Local energies for the spin-1 XXZ model on a hexagon

The bonds ⟨ij⟩ are 1–2, 1–6, 2–3, 3–4, 4–5, 5–6. H = Σ J [SᵢˣSⱼˣ + SᵢʸSⱼʸ + Δ SᵢᶻSⱼᶻ], in the sector whose total Sᶻ is N below its maximum. Enclose the lowest eigenvalue E₀ for
  (a) N = 3; J = 2; Δ = 1/2
  (b) N = 3; J = 2; Δ = −1/2

Bounds are rounded outwards (lower ones down, upper ones up). Percentages come from the rounded numbers as printed.

(a) Turn sites 1, 3 and 5 by π about z, which reverses the sign of the transverse terms (Marshall). Label each site by its number m of steps down from Sᶻ = 1, and write each coefficient as ψ times the root of the product of the binomial coefficients C(2, m). No off-diagonal element is positive, so by Perron–Frobenius some ground state is nonnegative and has every symmetry. Up to the site permutations (1 2 3 4 5 6) and (1 3)(4 6), the amplitudes (with their weights) are ψ₁ on 210000 (24), ψ₂ on 201000 (24), ψ₃ on 200100 (12), ψ₄ on 111000 (48), ψ₅ on 110100 (96), ψ₆ on 101010 (16). The weight w counts the configurations that share an amplitude, times that product. H is symmetric for the squared norm Σ wψ², and ⟨H⟩ = Σ wψ(Hψ)/Σ wψ². On the amplitudes, H acts as
  (Hψ)₁ = −2ψ₂ − 4ψ₄
  (Hψ)₂ = −2ψ₁ − 2ψ₃ − 4ψ₄ − 4ψ₅
  (Hψ)₃ = −4ψ₂ − 8ψ₅
  (Hψ)₄ = −2ψ₁ − 2ψ₂ + 2ψ₄ − 4ψ₅
  (Hψ)₅ = −ψ₂ − ψ₃ − 2ψ₄ − 3ψ₅ − 2ψ₆
  (Hψ)₆ = −12ψ₅
The row sums are −6, −12, −12, −6, −9, −12, so E₀ ≥ −12 (Gershgorin).

For any positive ψ, the lowest level is a weighted average of the entry-by-entry ratios Hψ/ψ, as the overlap of ψ with that nonnegative ground state shows. So the least ratio is a lower bound (Barta), while ⟨H⟩ is an upper bound. ψ = (3, 5, 6, 3, 4, 5) gives Hψ = (−22, −46, −52, −26, −39, −48), with ratios of about −7.33, −9.2, −8.67, −8.67, −9.75, −9.6. The least gives E₀ ≥ −39/4 = −9.75, and ⟨H⟩ = (−1584 − 5520 − 3744 − 3744 − 14976 − 3840)/(216 + 600 + 432 + 432 + 1536 + 400) = −1044/113 ≤ −9.2389.

ψ = (5, 10, 12, 6, 9, 12) gives Hψ = (−44, −94, −112, −54, −85, −108), with ratios of about −8.8, −9.4, −9.33, −9, −9.44, −9. The least gives E₀ ≥ −85/9 ≥ −9.4445, and ⟨H⟩ = (−5280 − 22560 − 16128 − 15552 − 73440 − 20736)/(600 + 2400 + 1728 + 1728 + 7776 + 2304) = −6404/689 ≤ −9.2946.

ψ = (25, 53, 64, 31, 48, 62) gives Hψ = (−230, −494, −596, −286, −447, −576), with ratios of about −9.2, −9.32, −9.31, −9.23, −9.31, −9.29. The least gives E₀ ≥ −494/53 ≥ −9.3208, and ⟨H⟩ = (−138000 − 628368 − 457728 − 425568 − 2059776 − 571392)/(15000 + 67416 + 49152 + 46128 + 221184 + 61504) ≤ −9.2983.

Hence −9.3208 ≤ E₀ ≤ −9.2983, a gap of 0.24% of the trial energy's depth below the best unsymmetrized configuration (at 0). Numerically (uncertified) E₀ ≈ −9.2985, so the lower bound has over 99% of the slack.

(b) Now
  (Hψ)₁ = −4ψ₁ − 2ψ₂ − 4ψ₄
  (Hψ)₂ = −2ψ₁ − 2ψ₃ − 4ψ₄ − 4ψ₅
  (Hψ)₃ = −4ψ₂ − 8ψ₅
  (Hψ)₄ = −2ψ₁ − 2ψ₂ − 2ψ₄ − 4ψ₅
  (Hψ)₅ = −ψ₂ − ψ₃ − 2ψ₄ − 5ψ₅ − 2ψ₆
  (Hψ)₆ = −12ψ₅
The row sums are −10, −12, −12, −10, −11, −12, so E₀ ≥ −12.

ψ = (4, 5, 6, 4, 5, 6) gives Hψ = (−42, −56, −60, −46, −56, −60), with ratios −10.5, −11.2, −10, −11.5, −11.2, −10. The least gives E₀ ≥ −23/2 = −11.5, and ⟨H⟩ = (−4032 − 6720 − 4320 − 8832 − 26880 − 5760)/(384 + 600 + 432 + 768 + 2400 + 576) = −2356/215 ≤ −10.9581.

ψ = (9, 12, 13, 10, 12, 13) gives Hψ = (−100, −132, −144, −110, −131, −144), with ratios of about −11.11, −11, −11.08, −11, −10.92, −11.08. The least gives E₀ ≥ −100/9 ≥ −11.1112, and ⟨H⟩ = (−21600 − 38016 − 22464 − 52800 − 150912 − 29952)/(1944 + 3456 + 2028 + 4800 + 13824 + 2704) = −6072/553 ≤ −10.9801.

ψ = (50, 65, 71, 54, 64, 70) gives Hψ = (−546, −714, −772, −594, −704, −768), with ratios of about −10.92, −10.98, −10.87, −11, −11, −10.97. The least gives E₀ ≥ −11, and ⟨H⟩ = (−655200 − 1113840 − 657744 − 1539648 − 4325376 − 860160)/(60000 + 101400 + 60492 + 139968 + 393216 + 78400) ≤ −10.9804.

Hence −11 ≤ E₀ ≤ −10.9804, a gap of 0.22% of the trial energy's depth below the best unsymmetrized configuration (at −2). Numerically E₀ ≈ −10.9806, so the lower bound has 99% of the slack.